An off-centre donor in a parabolic wire and a parallel magnetic field

The confinement has ω_x = 1 and ω_y = 1, and B = 0.5 lies along z. In effective atomic units and without spin, H = ½(p + A)² + ½(x − 1)² + ½y² − 1/r, with A = (−0.25y, 0.25x, 0). Enclose E, the lowest level with even parity under z → −z, in the 3D continuum.

Bounds, including intermediate ones, are rounded outwards (lower ones down, upper ones up), and each ε up to which W ≥ 0 is proved is rounded down. Gaps and percentages come from the printed numbers.

Expanded, H = H₀ − 1/r with H₀ = ½p² + 0.53125ρ² − x + 0.25L_z + 0.5, where ρ² = x² + y². Its normal modes have Ω⁴ − 2.25Ω² + 1 = 0, or Ω = 0.7808 and 1.281, and motion along z is free. So its spectrum in the sector starts at E₀ ≈ 1.031.

By the diamagnetic inequality, 0.355(p + A)² − 1/r ≥ −0.5/0.71. The rest of H is at least 0.5433, so E ≥ −0.1610. Giving 0.32p² to the attraction puts its level n = 1 at −0.5/0.64. Then H₀ − 0.32p² has Ω⁴ − 0.89Ω² + 0.1024 = 0, or Ω = 0.36847 and 0.86847; and a classical minimum of −0.0625, so it's at least 0.5559. Together, E ≥ −0.2254. From above, the trial function e^(−λr) with nℓ, m = 1s, 0 has ⟨H⟩ = 0.5λ² − λ + 0.5 + 1.0625/λ², and λ = 1.6 gives E ≤ 0.5951.

To prove E ≥ ε, show that H − ε has no negative eigenvalue. For a share t of the kinetic energy, write H − ε = [t(p² + λ²)/2 − 1/r] + W. The bracket is diagonal in the Sturmians, which are Coulomb functions with the common exponent λ and ⟨1/r⟩ = 1. Its entries are tλn − 1, with n = radial nodes + ℓ + 1, so only the first few are negative. If W ≥ 0, then W ≥ WP(PWP)⁻¹PW for any projector P (Aronszajn), and with P on a few Sturmians that leaves a finite matrix. For one function φ, with w = ⟨s, Wφ⟩ on each Sturmian s, the determinant changes sign, so that one negative eigenvalue is lifted, if ⟨φ, Wφ⟩ + Σw²/(tλn − 1) < 0. Sturmians left out of a table have w = 0.

Take t = 0.35, λ = 2 and ε = 0.11. Then H₀ − 0.175p² has Ω⁴ − 1.50625Ω² + 0.39454102 = 0, or Ω = 0.581039 and 1.08104; and a classical minimum of −7/402, so it's at least 0.81362. That is at least ε + tλ²/2 = 0.81, so W ≥ 0. For the single Sturmian φ with nℓ, m = 1s, 0, which L_z annihilates,
  Wφ = [1.3/r − 1.61 + 0.53125ρ² − x]φ.
The table has each operator's element between s and φ at λ = 1. By scaling, w is their sum with the weights −1.61/2 = −0.805, 0.53125/2³ ≈ 0.066406 and −1/2² = −0.25, plus 1.3 for s = φ.
s (nℓ, m) | overlap | ρ² | x | w | tλn − 1 | w²/(tλn − 1)
1s, 0 | 1 | 2 | 0 | 0.6278 | −0.3 | −1.314
2s, 0 | −√2/2 | −3√2 | 0 | 0.2875 | 0.4 | 0.2066
2p, 1 | 0 | 0 | −1 | 0.2500 | 0.4 | 0.1563
2p, −1 | 0 | 0 | 1 | −0.2500 | 0.4 | 0.1563
3s, 0 | 0 | 2√3 | 0 | 0.2300 | 1.1 | 0.04809
3p, 1 | 0 | 0 | 1/2 | −0.1250 | 1.1 | 0.01420
3p, −1 | 0 | 0 | −1/2 | 0.1250 | 1.1 | 0.01420
3d, 0 | 0 | −√6 | 0 | −0.1627 | 1.1 | 0.02406
4s, 0 | 0 | −1 | 0 | −0.06641 | 1.8 | 0.0025
4d, 0 | 0 | 1 | 0 | 0.06641 | 1.8 | 0.0025
The last column and ⟨φ, Wφ⟩ = 0.6278 add up to −0.061 < 0. That lifts the bracket's only negative entry, so E ≥ 0.11.

Now P takes all Sturmians with n ≤ N. The upper bound is Rayleigh–Ritz's in the same shells, with its own λ, and both are checked in interval arithmetic.
N | functions | λ | t | lower | upper | gap/binding | seconds, given λ
1 | 1 | 1.9 | 0.37 | 0.12 | 0.60 | 0.61 | 0.04
2 | 4 | 1.6 | 0.44 | 0.182 | 0.336 | 0.20 | 0.04
3 | 10 | 2.5 | 0.22 | 0.213 | 0.280 | 0.085 | 0.04
5 | 35 | 2.5 | 0.213 | 0.2372 | 0.2461 | 0.011 | 0.07
7 | 84 | 2.5 | 0.21 | 0.24100 | 0.24242 | 0.0018 | 0.1
10 | 220 | 3 | 0.155 | 0.241843 | 0.241940 | 1.2e-4 | 0.8
14 | 560 | 3 | 0.155 | 0.2419043 | 0.2419080 | 4.7e-6 | 5
With E₀ ≈ 1.03077641, the binding energy obeys 0.7888684 ≤ E₀ − E ≤ 0.7888722, and relative gaps use its lower end. The earlier lower bounds fall short of the best upper one by 51% (diamagnetic inequality), 59% (shared kinetic energy) and 17% (one-function projection).

Perturbation theory from −1/2 adds 1.5625 at first order, and −4.045 (ℓ = 0), −2.25 (ℓ = 1) and −1445/1536 (ℓ = 2) at second order. Its total, −6.17, is below the best lower bound by 813% of the binding energy.

Keeping only the lowest angular momenta, at N = 10 and the same λ, with t searched afresh:
max ℓ | its weight in ψ at N = 14 (uncertified) | lower | upper
0 | 0.8008 | 0.06 | 0.54
1 | 0.1630 | 0.208 | 0.297
2 | 0.0254 | 0.229 | 0.262
3 | 0.0085 | 0.2381 | 0.2471
4 | 0.0014 | 0.2402 | 0.2442

At N = 10 and λ = 3, a small t leaves more Sturmians with tλn < 1, and a large t makes W ≥ 0 fail sooner:
t | 1/(tλ) | W ≥ 0 is proved up to ε = | lower
0.02 | 16.7 | 0.9297 | none found
0.04 | 8.33 | 0.8286 | 0.2397
0.09 | 3.70 | 0.5751 | 0.24164
0.155 | 2.15 | 0.2442 | 0.241843
0.3 | 1.11 | −0.5014 | −0.502

The best Ritz function's moments (uncertified), with the first trial's in brackets, are ⟨1/r⟩ ≈ 1.15 (1.60), ⟨x²⟩ ≈ 0.758 (0.391), ⟨y²⟩ ≈ 0.367 (0.391), ⟨z²⟩ ≈ 0.793 (0.391), ⟨x⟩ ≈ 0.571 (0) and ⟨L_z⟩ ≈ −0.0847 (0).

Other levels, bounded the same way:
sector | level | lower | upper | level − E ≥ | ≤
odd in z | 1 | 0.767 | 0.779 | 0.525 | 0.538

Varying B:
B | E₀ | binding at least | at most
0.175 | 1.004 | 0.78369 | 0.78372
0.35 | 1.015 | 0.78588 | 0.78591
0.5 | 1.031 | 0.78886 | 0.78888
0.7 | 1.059 | 0.79428 | 0.79431